Power iteration with two-sided bounds for a lattice exciton on a triangular prism

The bonds ⟨ij⟩ are 1–2, 1–3, 1–4, 2–3, 2–5, 3–6, 4–5, 4–6, 5–6. An electron hops with amplitude −t and a hole with −t′. They have energy U on the same site and V on bonded sites. Enclose the lowest eigenvalue E₀ for
  (a) t = 1; t′ = 4; U = −8; V = −2
  (b) t = 1; t′ = 4; U = −3; V = 0
  (c) t = 1; t′ = 3; U = −4; V = −1
  (d) t = 1; t′ = 3; U = −8; V = −2

Bounds are rounded outwards (lower ones down, upper ones up). Percentages come from the rounded numbers as printed.

(a) Let ψ depend on the particles' sites, in the order named. No off-diagonal element is positive, so by Perron–Frobenius some ground state is nonnegative and has every symmetry. Up to the site permutations (1 5 3 4 2 6) and (1 2)(4 5), the amplitudes (with their weights) are ψ₁ on [1,1] (6), ψ₂ on [1,2] (12), ψ₃ on [1,4] (6), ψ₄ on [1,5] (12). The weight w counts the configurations that share an amplitude. H is symmetric for the squared norm Σ wψ², and ⟨H⟩ = Σ wψ(Hψ)/Σ wψ². On the amplitudes, H acts as
  (Hψ)₁ = −8ψ₁ − 10ψ₂ − 5ψ₃
  (Hψ)₂ = −5ψ₁ − 7ψ₂ − 5ψ₄
  (Hψ)₃ = −5ψ₁ − 2ψ₃ − 10ψ₄
  (Hψ)₄ = −5ψ₂ − 5ψ₃ − 5ψ₄

For any positive ψ, E₀ lies between the least and the greatest ratio Hψ/ψ (Collatz–Wielandt), taken entry by entry. A well-chosen constant minus H amplifies the ground state. Apply −2 − H repeatedly, removing common factors. Each row gives valid bounds, rounded outwards, with the first entry that sets each, and the best are kept:
ψ | Hψ | least ratio | greatest ratio
(1, 1, 1, 1) | (−23, −17, −17, −15) | −23.0000 (ψ₁) | −15.0000 (ψ₄)
(21, 15, 15, 13) | (−393, −275, −265, −215) | −18.7143 (ψ₁) | −16.5384 (ψ₄)
(351, 245, 235, 189) | (−6433, −4415, −4115, −3345) | −18.3277 (ψ₁) | −17.5106 (ψ₃)
The last ψ has ⟨H⟩ = −39916608/2219508 ≤ −17.9844.

Hence −18.3277 ≤ E₀ ≤ −17.9844, a gap of 3.4% of the trial energy's depth below the best unsymmetrized configuration (at −8). Numerically (uncertified) E₀ ≈ −17.9921, so the lower bound has 98% of the slack.

(b) Now
  (Hψ)₁ = −3ψ₁ − 10ψ₂ − 5ψ₃
  (Hψ)₂ = −5ψ₁ − 5ψ₂ − 5ψ₄
  (Hψ)₃ = −5ψ₁ − 10ψ₄
  (Hψ)₄ = −5ψ₂ − 5ψ₃ − 5ψ₄

Apply 3 − H repeatedly:
ψ | Hψ | least ratio | greatest ratio
(1, 1, 1, 1) | (−18, −15, −15, −15) | −18.0000 (ψ₁) | −15.0000 (ψ₂)
(7, 6, 6, 6) | (−111, −95, −95, −90) | −15.8572 (ψ₁) | −15.0000 (ψ₄)
(132, 113, 113, 108) | (−2091, −1765, −1740, −1670) | −15.8410 (ψ₁) | −15.3982 (ψ₃)
The last ψ has ⟨H⟩ = (−1656072 − 2393340 − 1179720 − 2164320)/(104544 + 153228 + 76614 + 139968) ≤ −15.5863.

Hence −15.8410 ≤ E₀ ≤ −15.5863, a gap of 2.0% of the trial energy's depth below the best unsymmetrized configuration (at −3). Numerically E₀ ≈ −15.5885, so the lower bound has over 99% of the slack.

(c) Now
  (Hψ)₁ = −4ψ₁ − 8ψ₂ − 4ψ₃
  (Hψ)₂ = −4ψ₁ − 5ψ₂ − 4ψ₄
  (Hψ)₃ = −4ψ₁ − ψ₃ − 8ψ₄
  (Hψ)₄ = −4ψ₂ − 4ψ₃ − 4ψ₄

Apply −H repeatedly:
ψ | Hψ | least ratio | greatest ratio
(1, 1, 1, 1) | (−16, −13, −13, −12) | −16.0000 (ψ₁) | −12.0000 (ψ₄)
(16, 13, 13, 12) | (−220, −177, −173, −152) | −13.7500 (ψ₁) | −12.6666 (ψ₄)
(220, 177, 173, 152) | (−2988, −2373, −2269, −2008) | −13.5819 (ψ₁) | −13.1156 (ψ₃)
The last ψ has ⟨H⟩ = −15002226/1123170 ≤ −13.3570.

Hence −13.5819 ≤ E₀ ≤ −13.3570, a gap of 2.4% of the trial energy's depth below the best unsymmetrized configuration (at −4). Numerically E₀ ≈ −13.3602, so the lower bound has 99% of the slack.

(d) Now
  (Hψ)₁ = −8ψ₁ − 8ψ₂ − 4ψ₃
  (Hψ)₂ = −4ψ₁ − 6ψ₂ − 4ψ₄
  (Hψ)₃ = −4ψ₁ − 2ψ₃ − 8ψ₄
  (Hψ)₄ = −4ψ₂ − 4ψ₃ − 4ψ₄

Apply −2 − H repeatedly:
ψ | Hψ | least ratio | greatest ratio
(1, 1, 1, 1) | (−20, −14, −14, −12) | −20.0000 (ψ₁) | −12.0000 (ψ₄)
(9, 6, 6, 5) | (−144, −92, −88, −68) | −16.0000 (ψ₁) | −13.6000 (ψ₄)
(63, 40, 38, 29) | (−976, −608, −560, −428) | −15.4921 (ψ₁) | −14.7368 (ψ₃)
(425, 264, 242, 185) | (−6480, −4024, −3664, −2764) | −15.2471 (ψ₁) | −14.9405 (ψ₄)
The last ψ has ⟨H⟩ = −40728240/2682186 ≤ −15.1847.

Hence −15.2471 ≤ E₀ ≤ −15.1847, a gap of 0.87% of the trial energy's depth below the best unsymmetrized configuration (at −8). Numerically E₀ ≈ −15.1860, so the lower bound has 98% of the slack.